Delsarte–Yudin bounds for 30 axes on ℝP² with the frame potential (1 − r²)^(7/2)

N = 30 undirected axes in ℝ³ act as classical particles. Two at an angle θ have the distance r = sin θ. The energy E sums (1 − r²)^(7/2) over all 435 pairs, and E₀ is its minimum. Particles may coincide.

Bounds, including those on the energy's second difference in N, are rounded outwards (lower ones down, upper ones up). Gaps and the slack on the trial come from the printed bounds.

With t = cos²θ, a pair has f(t) = t^(7/2). The zonal polynomials of ℝP² are P₁ = (3t − 1)/2, P₂ = (35t² − 30t + 3)/8, P₃ = (231t³ − 315t² + 105t − 5)/16, P₄ = (6435t⁴ − 12012t³ + 6930t² − 1260t + 35)/128, P₅ = (46189t⁵ − 109395t⁴ + 90090t³ − 30030t² + 3465t − 63)/256, … By the addition theorem, each structure factor S_k = 1 + (1/15) Σ_pairs P_k(t) is a sum of squares. For h = Σ c_k P_k,
E = 450 c₀ − 15 h(1) + Σ_pairs (f − h) + 15 Σ_(k≥1) c_k S_k,
so E₀ ≥ 450 c₀ − 15 h(1) if h ≤ f and c₁, c₂, … ≥ 0. Numerically f = 0.125 + 0.438 P₁ + 0.328 P₂ + 0.102 P₃ + 0.00830 P₄ − 0.000570 P₅ + 0.000102 P₆ − (2.68×10⁻⁵) P₇ + … The negative P₅ term rules out h = f.

Linear programs find h, and interval arithmetic proves h ≤ f. The dual optimum (uncertified) gives a particle w partners at each contact point t, and its first negative S_k shows the least degree worth trying next.
degree | t (w) with w ≥ 0.01 | f(t) | lower bound | next S_k ≤ −0.002 (k ≤ 30) | seconds
1 | 0.31 (29) | 0.017 | 7.2 | S₂ = −9.7 | 0.04
2 | 0 (12.8), 0.556 (16.2) | 0, 0.128 | 31.0 | S₃ = −7.3 | 0.04
3 | 0.105 (18.7), 0.681 (10.3) | 0.0004, 0.261 | 40.503 | S₄ = −5.5 | 0.04
4 | 0.081 (16.6), 0.585 (11.4), 1 (1) | 0.0002, 0.153, 1 | 41.1659 | S₆ = −1.7 | 0.05
6 | 0 (1.8), 0.097 (15.1), 0.593 (11.1), 1 (1) | 0, 0.0003, 0.161, 1 | 41.1772 | S₇ = −0.90 | 0.06
8 | 0.053 (9.7), 0.137 (7.5), 0.596 (10.9), 1 (1) | 3×10⁻⁵, 0.001, 0.163, 1 | 41.1782 | S₁₂ = −0.019 | 0.06
12 | 0 (0.01), 0.054 (9.7), 0.138 (7.4), 0.596 (10.9), 1 (1) | 0, 4×10⁻⁵, 0.001, 0.163, 1 | 41.1782 | S₂₀ = −0.85 | 0.07
20 | 0.05 (7.9), 0.089 (3.3), 0.144 (5.9), 0.596 (10.9), 1 (1) | 3×10⁻⁵, 0.0002, 0.001, 0.163, 1 | 41.1782 | – | 0.09

The best of 300 descents has, numerically, the point group D3d and 6 kinds of site (6 + 6 + 6 + 6 + 3 + 3), with t from 0.001 to 0.967. Its S_k start 2.1×10⁻⁶, 2.0×10⁻⁵, 0.00024, 0.0031, 3.6, 0.16, 0.16. Its verified energy gives 41.1782 ≤ E₀ ≤ 41.2200. Random positions average 54.38, so the correlation energy (the amount that the upper bound saves) is 13.16. Relative to the correlation energy, the gap is 259% at degree 1, 78% at 2, 5.4% at 3, 0.41% at 4, 0.33% at 6, 0.32% at 8, 0.32% at 12 and 0.32% at 20.

A short certificate is exactly
h = 0.124829 + 0.43699 P₁ + 0.32776 P₂ + 0.10142 P₃ + 0.00855 P₄ + 0.00045 P₆,
with h ≤ f proved on 11 subintervals. It has h(1) = 0.999999 against f(1) = 1, so E₀ ≥ 41.1730. Its slack on the trial is 0.0470. From unrounded values, the S_k supply 4.1% of that, including S₆ (2.2%). The table shares out the rest, assigning the trial's pairs to the nearest local minimum of f − h.
t | P₁, P₂, P₃, P₄, P₆ | f | h | pairs | share of slack
0 | −0.5, 0.375, −0.313, 0.273, 0.226 | 0 | −0.000010 | 75 | 1.9%
0.098 | −0.353, 0.05, 0.155, −0.255, −0.154 | 0.000295 | 0.000286 | 189 | 13.1%
0.593 | 0.39, −0.31, −0.333, 0.122, 0.001 | 0.160580 | 0.160569 | 147 | 32.1%
1 | 1, 1, 1, 1, 1 | 1.000000 | 0.999999 | 24 | 48.8%

The same h gives E₀ ≥ 0.0624145N² − 0.4999995N for every N.
N | lower | trial's sites × occupancy | upper
28 | 34.9329 | 28×1 | 34.9807
29 | 37.9906 | 29×1 | 38.0393
30 | 41.1730 | 30×1 | 41.2200
31 | 44.4803 | 31×1 | 44.5222
32 | 47.9124 | 10×2 + 12×1 | 47.9390
With the best bounds for 30, this puts E₀(31) − 2E₀(30) + E₀(29) between 0.03 and 0.21.